Bounds on the lowest ²E′ and ⁴A₂′ levels of He₃H⁴⁺ (centred triangle, R = 1.25 bohr)

Three electrons move in the continuum around fixed nuclei: He(1), He(2) and He(3) form an equilateral triangle, at a distance R from H at its centre, where R = 1.25. In atomic units Ĥ = h₁ + h₂ + h₃ + 1/r₁₂ + 1/r₁₃ + 1/r₂₃, with h = −∇²/2 − 1/r_H − 2/r_He(1) − 2/r_He(2) − 2/r_He(3). Energies omit the nuclear repulsion, 3·2/1.25 + 3·4/2.165 ≈ 10.343. The point group is D3h, with H at (0, 0, 0), He(1) at (1.25, 0, 0), He(2) at (−0.63, 1.08, 0) and He(3) at (−0.63, −1.08, 0). In each of the sectors ²E′ (transforming like x) and ⁴A₂′ (transforming like y(3x² − y²)), the levels are E₀ ≤ E₁ ≤ …, with each multiplet counted once. Enclose E₀.

Bounds are rounded outwards (lower ones and ρ down, upper ones up). Percentage gaps come from the printed numbers.

The simplest bound unites the centres. With the hydrogen-like g_A = −∇²/2 − 7/r_A, h = (1/7)g_H + (2/7)g_He(1) + (2/7)g_He(2) + (2/7)g_He(3), so dropping the repulsion and filling each g's shells gives at least −55.125 for doublets (1s² 2s) and −36.75 for quartets (1s 2s 2p). The states of h below −1.17 are counted by the eigenvalues above 1 of its Birman–Schwinger kernel. Expanding that in 2024 Sturmians, with a bound on the rest, shows that eigenvalue number 29 is at most 0.974, so there are only 28: 6×a₁′ + 6×e′ + 3×a₂″ + 3×e″ + a₂′. Gaussian orbitals |i⟩ approximate those, and e′ + a₁′ + e″ more allow for correlation. Bounds on their residuals prove h ≥ Σ eᵢ|i⟩⟨i| − 1.17(1 − P), where P projects on all 33. These are the main ones used below, with their radius about the centre of charge, their mean inverse distance from each kind of centre (which shows where they sit) and their e:

orbital | √⟨r²⟩ | ⟨1/r_H⟩ | ⟨1/r_He(1)⟩ | e
1a₁′ | 1.11 | 1.28 | 0.92 | −5.285
1e′ | 1.40 | 0.82 | 1.05 | −4.490
2a₁′ | 1.51 | 1.24 | 0.84 | −3.142
1a₂″ | 1.57 | 0.80 | 0.61 | −3.054
2e′ | 1.8 | 0.67 | 0.64 | −2.640
3e′ | 2.7 | 0.49 | 0.48 | −2.020

Without repulsion a configuration has its bare energy, the sum of its e. Bazley's projection restores part of the repulsion: by Cauchy–Schwarz, 1/r₁₂ is at least the operator that is (Q r₁₂ Q)⁻¹ on a set Q of orbital pairs and 0 elsewhere. One use of it is to split Ĥ into pairs, as half the sum of hᵢ + hⱼ + 2/rᵢⱼ. Each term is then above −8.697 (³E′) as a triplet and −9.108 (¹A₁′) as a singlet. That gives (3/4)(−8.697 − 9.108) ≥ −13.354 for doublets, which have on average 3/2 pairs of each kind, and (3/2)(−8.697) ≥ −13.046 for quartets, whose three pairs are all triplets. With the three projected repulsions kept together, a state with an electron outside P is only known to lie above the other two electrons' bound plus that electron's −1.17. That is a ceiling on the bounds, at −9.790 − 1.17 = −10.960 for doublets and −9.226 − 1.17 = −10.396 for quartets. With all pairs in Q, the sectors with the lowest bounds are:

sector | lowest configuration | bare | configurations | E₀ ≥
²E′ | (1a₁′)² 1e′ | −5.285 − 5.285 − 4.490 = −15.060 | 2070 | −13.076
²A₂′ | 1a₁′ (1e′)² | −5.285 − 4.490 − 4.490 = −14.265 | 970 | −12.203
²A₁′ | 1a₁′ (1e′)² | −5.285 − 4.490 − 4.490 = −14.265 | 1094 | −12.153
²A₂″ | (1a₁′)² 1a₂″ | −5.285 − 5.285 − 3.054 = −13.624 | 1017 | −11.705
²E″ | 1a₁′ 1e′ 1a₂″ | −5.285 − 4.490 − 3.054 = −12.829 | 1923 | −11.146
⁴A₂′ | 1a₁′ (1e′)² | −5.285 − 4.490 − 4.490 = −14.265 | 478 | −12.690
⁴E′ | 1a₁′ 1e′ 2a₁′ | −5.285 − 4.490 − 3.142 = −12.917 | 914 | −11.238
⁴E″ | 1a₁′ 1e′ 1a₂″ | −5.285 − 4.490 − 3.054 = −12.829 | 901 | −11.196
⁴A₁′ | 1a₁′ 1e′ 2e′ | −5.285 − 4.490 − 2.640 = −12.415 | 444 | −10.921
⁴A₁″ | (1e′)² 1a₂″ | −4.490 − 4.490 − 3.054 = −12.034 | 447 | −10.582

The next bare energies in ²E′ are 1a₁′ (1e′)² at −14.265, (1e′)³ at −13.470 and (1a₁′)² 2e′ at −13.210. The next bare energies in ⁴A₂′ are 1a₁′ 1e′ 2e′ at −12.415, (1e′)² 2a₁′ at −12.122 and 1a₁′ 1e′ 3e′ at −11.795. With Q limited to pairs of the lowest orbitals (38 s in all), the ceiling and the first two levels' bounds are:

orbitals | ²E′ ceiling | E₀ ≥ | E₁ ≥ | ⁴A₂′ ceiling | E₀ ≥ | E₁ ≥
3 | −11.011 | −13.181 | −12.482 | −10.432 | −12.774 | −11.903
4 | −10.987 | −13.147 | −12.458 | −10.414 | −12.749 | −11.885
5 | −10.983 | −13.144 | −12.454 | −10.414 | −12.749 | −11.885
8 | −10.977 | −13.122 | −12.390 | −10.408 | −12.726 | −11.259
13 | −10.973 | −13.103 | −12.364 | −10.402 | −12.708 | −10.841
18 | −10.969 | −13.097 | −12.356 | −10.400 | −12.704 | −10.816
28 | −10.967 | −13.089 | −12.346 | −10.398 | −12.698 | −10.808
30 | −10.964 | −13.082 | −12.336 | −10.396 | −12.692 | −10.802
33 | −10.960 | −13.076 | −12.327 | −10.396 | −12.690 | −10.800

For a normalized ψ of K symmetrized correlated Gaussians, λ = ⟨Ĥ⟩ is an upper bound and r = (Ĥ − λ)ψ is the residual. If λ < ρ ≤ E₁, then (Ĥ − E₀)(Ĥ − ρ) ≥ 0, which gives Temple's E₀ ≥ λ − ‖r‖²/(ρ − λ). Even with half its kinetic energy, h is certified to stay above −7.8. So with T the electrons' kinetic energy and any s > 0, Ĥ + c ≥ (T + s)/2 for c = 23.4 + s/2. Dividing the product by Ĥ + c discounts the residual's short wavelengths, and gives the weighted bound E₀ ≥ λ − μ(ρ + c)/(ρ − λ) for a certified μ ≥ 2⟨r|(T + s)⁻¹|r⟩. Both norms are rounded up far enough to cover the rounding of λ.

²E′ has ρ = −12.327, s = 5 and c = 25.9:

K | λ | ‖r‖² | μ | Temple's bound | weighted bound | seconds
2 | −12.643 | 11.2 | 0.417 | −48.1 | −30.555 | 0.3
4 | −12.835 | 10.3 | 0.242 | −33.2 | −19.301 | 0.6
8 | −12.933 | 7.90 | 0.120 | −26.0 | −15.621 | 1.5
16 | −12.979 | 5.59 | 0.0519 | −21.56 | −14.060 | 4.4
32 | −13.002 | 3.34 | 0.0181 | −17.96 | −13.366 | 16
64 | −13.008 | 1.80 | 0.00538 | −15.66 | −13.116 | 60
128 | −13.0107 | 1.02 | 0.00144 | −14.51 | −13.0393 | 230

In the last row ρ − λ = 0.6837, so the weighted bound subtracts 0.00144·13.573/0.6837 ≤ 0.0286.

⁴A₂′ has ρ = −10.8, s = 5 and c = 25.9:

K | λ | ‖r‖² | μ | Temple's bound | weighted bound | seconds
2 | −12.539 | 12.8 | 0.217 | −19.90 | −14.424 | 0.3
4 | −12.614 | 8.45 | 0.0801 | −17.28 | −13.281 | 0.6
8 | −12.647 | 5.74 | 0.0261 | −15.76 | −12.861 | 1.6
16 | −12.6574 | 2.56 | 0.00749 | −14.04 | −12.7183 | 5.0
32 | −12.6603 | 1.40 | 0.00177 | −13.413 | −12.6747 | 15
64 | −12.66106 | 0.840 | 0.000336 | −13.113 | −12.66379 | 64
128 | −12.661180 | 0.381 | 7.33×10⁻⁵ | −12.866 | −12.661775 | 250

In the last row ρ − λ = 1.861180, so the weighted bound subtracts 7.33×10⁻⁵·15.1/1.861180 ≤ 0.000595.

Here are the lower bounds together. In brackets is each one's gap to the best upper bound, relative to the ionization energy (the ion's ground energy, from a separate trial function, less this level's upper bound: −9.757 + 13.010 = 3.253 for ²E′) and the mean electron repulsion (1.546 for ⁴A₂′).

method | ²E′ | ⁴A₂′
united centres | −55.125 (1295%) | −36.75 (1558%)
bare | −15.060 (63%) | −14.265 (104%)
pairs | −13.354 (11%) | −13.046 (25%)
Bazley, 33 orbitals | −13.076 (2.0%) | −12.690 (1.9%)
Temple | −14.51 (46%) | −12.866 (13%)
weighted | −13.0393 (0.88%) | −12.661775 (0.038%)
E₀ ∈ | [−13.0393, −13.0107] | [−12.661775, −12.661180]

⁴A₂′ − ²E′ is in [0.348925, 0.378120], and the first row whose bound on ⁴A₂′ proves that order is "Bazley, 33 orbitals". Adding at least 10.342 for the centres puts ²E′ above −2.698, at least 3.302 above separated ground-state He⁺ + He⁺ + He⁺ + H⁺ (−2 − 2 − 2 = −6). Adding at least 10.342 for the centres puts ⁴A₂′ above −2.320, at least 3.680 above separated ground-state He⁺ + He⁺ + He⁺ + H⁺. The lowest doublet is ²E′, as the same methods give ²A₂′ ≥ −12.203, ²A₁′ ≥ −12.153, ²A₂″ ≥ −11.705 and at least −11.146 in every other sector. The lowest quartet is ⁴A₂′, as the same methods give ⁴E′ ≥ −11.238, ⁴E″ ≥ −11.196, ⁴A₁′ ≥ −10.921 and at least −10.582 in every other sector. The last trial functions have these means, which are not bounds (Σ runs over the electrons or their pairs, and equivalent centres are averaged):

state | kinetic energy | r₁₂ | Σ1/rᵢⱼ | Σ1/r_H | Σ1/r_He(1)
²E′ | 5.586 | 1.94 | 1.835 | 3.033 | 2.900
⁴A₂′ | 6.628 | 2.14 | 1.546 | 2.730 | 3.017